Kerr modes with pair creation on a triangle

The a are boson annihilation operators, with no limit on the numbers n = a†a. Enclose the lowest eigenvalue E₀ of
  (a) H = −8a₁†a₁ − 8a₂†a₂ − 8a₃†a₃ + a₁†²a₁² + a₂†²a₂² + a₃†²a₃² − (12a₁ + 12a₂ + 12a₃ + 4a₁a₂ + 4a₁a₃ + 4a₂a₃ + h.c.)
  (b) H = 2a₁†a₁ + 2a₂†a₂ + 2a₃†a₃ + a₁†²a₁² + a₂†²a₂² + a₃†²a₃² − (6a₁ + 6a₂ + 6a₃ + 2a₁a₂ + 2a₁a₃ + 2a₂a₃ + h.c.)
  (c) H = −8a₁†a₁ − 8a₂†a₂ − 8a₃†a₃ + a₁†²a₁² + a₂†²a₂² + a₃†²a₃² − (8a₁ + 8a₂ + 8a₃ + a₁a₂ + a₁a₃ + a₂a₃ + h.c.)
  (d) H = 4a₁†a₁ + 4a₂†a₂ + 4a₃†a₃ + a₁†²a₁² + a₂†²a₂² + a₃†²a₃² − (8a₁ + 8a₂ + 8a₃ + 3a₁a₂ + 3a₁a₃ + 3a₂a₃ + h.c.)

(a) With |A|² = A†A, put each term that changes the n's into a square:
  4|a₁ − a₂†|² = 4 + 4a₁†a₁ + 4a₂†a₂ − (4a₁a₂ + h.c.)
  4|a₁ − a₃†|² = 4 + 4a₁†a₁ + 4a₃†a₃ − (4a₁a₃ + h.c.)
  4|a₂ − a₃†|² = 4 + 4a₂†a₂ + 4a₃†a₃ − (4a₂a₃ + h.c.)
  4|−3 + a₁|² = 36 + 4a₁†a₁ − (12a₁ + h.c.)
  4|−3 + a₂|² = 36 + 4a₂†a₂ − (12a₂ + h.c.)
  4|−3 + a₃|² = 36 + 4a₃†a₃ − (12a₃ + h.c.)
Since a†²a² = n(n − 1), what is left is −120 and a function of each whole number n:
  n₁(n₁ − 1) − 20n₁ ≥ −110, at n₁ = 10
  n₂(n₂ − 1) − 20n₂ ≥ −110, at n₂ = 10
  n₃(n₃ − 1) − 20n₃ ≥ −110, at n₃ = 10
The squares are nonnegative, so adding all this gives E₀ ≥ −450.

For an upper bound, take coherent states with α = (3, 3, 3), which replace each a and a† by its α. Then ⟨H⟩ = −8·9 − 8·9 − 8·9 + 81 + 81 + 81 − 24·3 − 24·3 − 24·3 − 8·9 − 8·9 − 8·9 = −405.

Hence −450 ≤ E₀ ≤ −405, a gap of 11% of the trial energy's depth below the vacuum (at 0).

(b) Take
  2|a₁ − a₂†|² = 2 + 2a₁†a₁ + 2a₂†a₂ − (2a₁a₂ + h.c.)
  2|a₁ − a₃†|² = 2 + 2a₁†a₁ + 2a₃†a₃ − (2a₁a₃ + h.c.)
  2|a₂ − a₃†|² = 2 + 2a₂†a₂ + 2a₃†a₃ − (2a₂a₃ + h.c.)
  (2/5)|−5 + 3a₁|² = 10 + (18/5)a₁†a₁ − (6a₁ + h.c.)
  (2/5)|−5 + 3a₂|² = 10 + (18/5)a₂†a₂ − (6a₂ + h.c.)
  (2/5)|−5 + 3a₃|² = 10 + (18/5)a₃†a₃ − (6a₃ + h.c.)
What is left is −36 and
  n₁(n₁ − 1) − (28/5)n₁ ≥ −54/5, at n₁ = 3
  n₂(n₂ − 1) − (28/5)n₂ ≥ −54/5, at n₂ = 3
  n₃(n₃ − 1) − (28/5)n₃ ≥ −54/5, at n₃ = 3
So E₀ ≥ −342/5 = −68.4.

For an upper bound, take coherent states with α = (1.6, 1.6, 1.6). Then ⟨H⟩ = 2·2.56 + 2·2.56 + 2·2.56 + 6.5536 + 6.5536 + 6.5536 − 12·1.6 − 12·1.6 − 12·1.6 − 4·2.56 − 4·2.56 − 4·2.56 = −53.2992.

Hence −68.4 ≤ E₀ ≤ −53.2992, a gap of 28% of the trial energy's depth below the vacuum (at 0). Numerically (uncertified) E₀ ≈ −56.0236, so the lower bound has 82% of the slack.

(c) Take
  |a₁ − a₂†|² = 1 + a₁†a₁ + a₂†a₂ − (a₁a₂ + h.c.)
  |a₁ − a₃†|² = 1 + a₁†a₁ + a₃†a₃ − (a₁a₃ + h.c.)
  |a₂ − a₃†|² = 1 + a₂†a₂ + a₃†a₃ − (a₂a₃ + h.c.)
  (8/3)|−3 + a₁|² = 24 + (8/3)a₁†a₁ − (8a₁ + h.c.)
  (8/3)|−3 + a₂|² = 24 + (8/3)a₂†a₂ − (8a₂ + h.c.)
  (8/3)|−3 + a₃|² = 24 + (8/3)a₃†a₃ − (8a₃ + h.c.)
What is left is −75 and
  n₁(n₁ − 1) − (38/3)n₁ ≥ −140/3, at n₁ = 7
  n₂(n₂ − 1) − (38/3)n₂ ≥ −140/3, at n₂ = 7
  n₃(n₃ − 1) − (38/3)n₃ ≥ −140/3, at n₃ = 7
So E₀ ≥ −215.

For an upper bound, take coherent states with α = (2.5, 2.5, 2.5). Then ⟨H⟩ = −8·6.25 − 8·6.25 − 8·6.25 + 39.0625 + 39.0625 + 39.0625 − 16·2.5 − 16·2.5 − 16·2.5 − 2·6.25 − 2·6.25 − 2·6.25 = −190.3125.

Hence −215 ≤ E₀ ≤ −190.3125, a gap of 13% of the trial energy's depth below the vacuum (at 0).

(d) Take
  3|a₁ − a₂†|² = 3 + 3a₁†a₁ + 3a₂†a₂ − (3a₁a₂ + h.c.)
  3|a₁ − a₃†|² = 3 + 3a₁†a₁ + 3a₃†a₃ − (3a₁a₃ + h.c.)
  3|a₂ − a₃†|² = 3 + 3a₂†a₂ + 3a₃†a₃ − (3a₂a₃ + h.c.)
  4|−2 + a₁|² = 16 + 4a₁†a₁ − (8a₁ + h.c.)
  4|−2 + a₂|² = 16 + 4a₂†a₂ − (8a₂ + h.c.)
  4|−2 + a₃|² = 16 + 4a₃†a₃ − (8a₃ + h.c.)
What is left is −57 and
  n₁(n₁ − 1) − 6n₁ ≥ −12, at n₁ = 3
  n₂(n₂ − 1) − 6n₂ ≥ −12, at n₂ = 3
  n₃(n₃ − 1) − 6n₃ ≥ −12, at n₃ = 3
So E₀ ≥ −93.

For an upper bound, take coherent states with α = (1.8, 1.8, 1.8). Then ⟨H⟩ = 4·3.24 + 4·3.24 + 4·3.24 + 10.4976 + 10.4976 + 10.4976 − 16·1.8 − 16·1.8 − 16·1.8 − 6·3.24 − 6·3.24 − 6·3.24 = −74.3472.

Hence −93 ≤ E₀ ≤ −74.3472, a gap of 25% of the trial energy's depth below the vacuum (at 0).